A polyomino of 13 squares in the magnetic field B = 1.5

· · ■ ■ ·
· ■ ■ ■ ·
· ■ ■ ■ ■
■ ■ ■ ■ ·

These unit squares have the origin at the picture's lower left corner. Bound the lowest eigenvalue λ₁ of the continuum (−i∇ − A)², with curl A = B and hard walls.

Bounds, including that on |A|, are rounded outwards (lower ones down, upper ones up). Percentages come from the printed bounds.

The flux is 1.5×13/2π = 3.10 quanta. Take A = B(0.1x − 0.5y + 0.6, 0.5x − 0.1y − 1.2).

hull corner | A/B | squared
(4, 4) | (−1, 0.4) | 1.16
(2, 4) | (−1.2, −0.6) | 1.8
(1, 3) | (−0.8, −1) | 1.64
(0, 1) | (0.1, −1.3) | 1.7
(0, 0) | (0.6, −1.2) | 1.8
(4, 0) | (1, 0.8) | 1.64
(5, 1) | (0.6, 1.2) | 1.8
(5, 2) | (0.1, 1.1) | 1.22

So |A| ≤ 1.35B, and by the triangle inequality no √λₙ moves faster than 1.35 per unit of B. If the bound so carried for level n exceeds Ritz value n − 1, Lehmann–Goerisch restores tight lower bounds below n. Each step thus spends at least one level. At B = 0, where Lehmann–Goerisch starts the chain from Liu's bound on a higher level, 1.8615 ≤ λ₁ ≤ 1.8617. Each row carries one bound to the next field, checks it against the Ritz value below it, and encloses λ₁ there.

at the old B | new B | carried bound | Ritz | λ₁
λ₂₂ ≥ 28.05 | 0.12 | (√28.05 − 0.162)² ≥ 26.36 | λ₂₁ ≤ 26.02 | 1.863 to 1.865
λ₂₁ ≥ 25.83 | 0.13 | (√25.83 − 0.0135)² ≥ 25.69 | λ₂₀ ≤ 25.43 | 1.864 to 1.865
λ₂₀ ≥ 25.29 | 0.19 | (√25.29 − 0.081)² ≥ 24.48 | λ₁₉ ≤ 24.24 | 1.867 to 1.868
λ₁₈ ≥ 23.81 | 0.37 | (√23.81 − 0.243)² ≥ 21.49 | λ₁₇ ≤ 21.32 | 1.884 to 1.885
λ₁₇ ≥ 21.21 | 0.39 | (√21.21 − 0.027)² ≥ 20.96 | λ₁₆ ≤ 20.81 | 1.887 to 1.888
λ₁₆ ≥ 20.68 | 0.51 | (√20.68 − 0.162)² ≥ 19.23 | λ₁₅ ≤ 19.07 | 1.905 to 1.906
λ₁₄ ≥ 18.79 | 0.61 | (√18.79 − 0.135)² ≥ 17.63 | λ₁₃ ≤ 17.51 | 1.924 to 1.925
λ₁₃ ≥ 17.43 | 0.72 | (√17.43 − 0.1485)² ≥ 16.21 | λ₁₂ ≤ 16.07 | 1.948 to 1.949
λ₁₂ ≥ 16.03 | 0.79 | (√16.03 − 0.0945)² ≥ 15.28 | λ₁₁ ≤ 15.14 | 1.966 to 1.967
λ₁₁ ≥ 15.08 | 0.91 | (√15.08 − 0.162)² ≥ 13.84 | λ₁₀ ≤ 13.73 | 1.999 to 2.001
λ₁₀ ≥ 13.69 | 0.98 | (√13.69 − 0.0945)² ≥ 12.99 | λ₉ ≤ 12.88 | 2.021 to 2.022
λ₉ ≥ 12.79 | 1.11 | (√12.79 − 0.1755)² ≥ 11.56 | λ₈ ≤ 11.48 | 2.066 to 2.067
λ₈ ≥ 11.40 | 1.15 | (√11.40 − 0.054)² ≥ 11.03 | λ₇ ≤ 10.90 | 2.081 to 2.082
λ₇ ≥ 10.83 | 1.26 | (√10.83 − 0.1485)² ≥ 9.874 | λ₆ ≤ 9.776 | 2.124 to 2.125
λ₆ ≥ 9.690 | 1.49 | (√9.690 − 0.3105)² ≥ 7.853 | λ₅ ≤ 7.807 | 2.225 to 2.226
λ₅ ≥ 7.729 | 1.5 | (√7.729 − 0.0135)² ≥ 7.654 | λ₄ ≤ 6.782 | 2.23038 to 2.23057

After 16 steps with 1766 quintic functions (6.3 s), 2.23038 ≤ λ₁ ≤ 2.23057, a width of 0.051% of the magnetic shift, which is about 2.23057 − 1.8615 = 0.36907. Also 3.640 ≤ λ₂ ≤ 3.642 and 5.402 ≤ λ₃ ≤ 5.404. The Landau bound λ₁ ≥ B reaches 67% of λ₁, and the diamagnetic bound, which is the field-free 1.8615, reaches 83%. Uncertified, the field-free state has the position covariance C ≈ [0.318, 0.045; 0.045, 0.423], so its shift B² det C/tr C ≈ 0.402 in the best linear gauge is 1.09 times the true one.